The magnetization curve of the spin-(½, 1, 1) Heisenberg twisted AB₂ chain

Each cell n ∈ ℤ has spins aₙ, bₙ and cₙ of lengths ½, 1 and 1 (ħ = 1), and

H = H₀ − h Sᶻ_total, with H₀ = Σₙ [aₙ·bₙ + cₙ·aₙ₊₁ + 0.5 (aₙ·cₙ + bₙ·aₙ₊₁)].

Bound M, the ground state's Sᶻ per cell, for h ≥ 0.

Bounds on energies, M and h are rounded outwards (lower ones down, upper ones up). Widths come from the printed bounds.

Let e(h) be the ground-state energy per cell. At h = 2.4, the translates of

K = 0.75 a₁·b₁ + 0.25 a₂·b₂ + c₁·a₂ + 0.5 a₁·c₁ + 0.5 b₁·a₂ − 1.25 aᶻ₁ − 1.15 aᶻ₂ − 2.25 bᶻ₁ − 0.15 bᶻ₂ − 2.25 cᶻ₁ − 0.15 cᶻ₂

add up to H. The lowest sectors of K begin at −5.243 for total Sᶻ = 1 (61 states), −5.393 for 2 (40), −5.5432 for 3 (19) and −5.428 for 4 (6). So e(2.4) ≥ −5.544.

Below, L ≤ e comes in the same way from clusters of up to eight spins, with optimized weights. These are separate certificates, which are not printed, and L(2.4) = −5.5051 improves on the bound from K. A matrix-product state with ⟨H₀⟩ ≤ ε and magnetization m (both rounded safely) gives e ≤ U = ε − hm, rounded up. Reversing all spins shows that M ≥ 0 for h > 0. A ground state at h is a trial state at h′, so (h′ − h)M ≤ U(h) − L(h′), and the best h′ on each side gives the last column. A cluster certificate proves M = 2.5 for h > 3.751.

h | ε | m | U | L | proved M
0 | −1.9034 | 1.5 | −1.9034 | −1.917 | within ±1.51
0.3 | −1.9034 | 1.5 | −2.3534 | −2.36021 | 1.454 to 1.501
0.6 | −1.9034 | 1.5 | −2.8034 | −2.8077 | 1.477 to 1.501
0.9 | −1.9034 | 1.5 | −3.2534 | −3.2564 | 1.488 to 1.502
1.2 | −1.9034 | 1.5 | −3.7034 | −3.7057 | 1.4928 to 1.5015
1.5 | −1.9034 | 1.5 | −4.1534 | −4.1552 | 1.4952 to 1.5019
1.8 | −1.9034 | 1.5 | −4.6034 | −4.605 | 1.4966 to 1.5026
2.1 | −1.9034 | 1.5 | −5.0534 | −5.0549 | 1.4975 to 1.5039
2.4 | −1.9034 | 1.5 | −5.5034 | −5.5051 | 1.4980 to 1.5077
2.7 | −1.9034 | 1.5 | −5.9534 | −5.9557 | 1.498 to 1.520
3 | −1.9034 | 1.5 | −6.4034 | −6.4094 | 1.49 to 1.81
3.3 | −0.6679 | 1.8961 | −6.925 | −6.946 | 1.71 to 2.09
3.6 | 0.2741 | 2.1686 | −7.5328 | −7.552 | 1.95 to 2.40
3.9 | 1.5 | 2.5 | −8.25 | −8.25 | 2.5

The trial energy −1.9034 − 1.5h exceeds L(0.3) by at most 0.00681 and L(2.7) by at most 0.0023, so 1.5 − 0.00681/(h − 0.3) ≤ M ≤ 1.5 + 0.0023/(2.7 − h) in between. For 0.75 ≤ h ≤ 2.25, this keeps M within 1.484 to 1.506, where 3/2 is 3/5 of saturation. The trial state at h = 0 has, averaged over n, ⟨aᶻₙ⟩ = −0.377, ⟨bᶻₙ⟩ = 0.939, ⟨cᶻₙ⟩ = 0.939, ⟨aₙ·bₙ⟩ = −0.697, ⟨cₙ·aₙ₊₁⟩ = −0.697, ⟨aₙ·cₙ⟩ = −0.509 and ⟨bₙ·aₙ₊₁⟩ = −0.509.

At h = 1.5, the rows 0.6 and 2.4 give (−2.8077 + 4.1534)/0.9 ≤ M ≤ (−4.1534 + 5.5051)/0.9. That interval depends on the cluster (a run of sites in the order a₁, b₁, c₁, a₂, …) as follows. The row a₁…c₂ beats the −5.544 of K on the same cluster, because K has simple weights in place of the optimal ones.

best of up to three clusters of each length, by the sum of both L | L(0.6) | L(2.4) | M(1.5) | width, as a part of saturation | time
a₁…a₂ | −3.108 | −5.574 | 1.16 to 1.58 | 17% | 0.04 s
a₁…b₂ | −2.917 | −5.527 | 1.37 to 1.53 | 6.4% | 0.1 s
a₁…c₂ | −2.818 | −5.519 | 1.483 to 1.518 | 1.4% | 0.1 s
a₁…a₃ | −2.808 | −5.5055 | 1.4948 to 1.5024 | 0.30% | 0.3 s
first table (up to 8 spins) | −2.8077 | −5.5051 | 1.4952 to 1.5019 | 0.27% | 1 s

The rounded table can't prove an exactly flat plateau, but it limits how wide one can be. A state of magnetization M has ⟨H₀⟩ ≥ L + hM for every row of the first table. To be a ground state it must lie at or below every trial energy, which is possible only between the fields listed here for chosen values of M.

M | ⟨H₀⟩ ≥ | lowest h | highest h
1/2 | −1.917 | 0 | (−1.9034 + 1.917)/(1.5 − 0.5) ≤ 0.02
3/2 | −1.9049 | 0 | (−0.6679 + 1.9049)/(1.8961 − 1.5) ≤ 3.13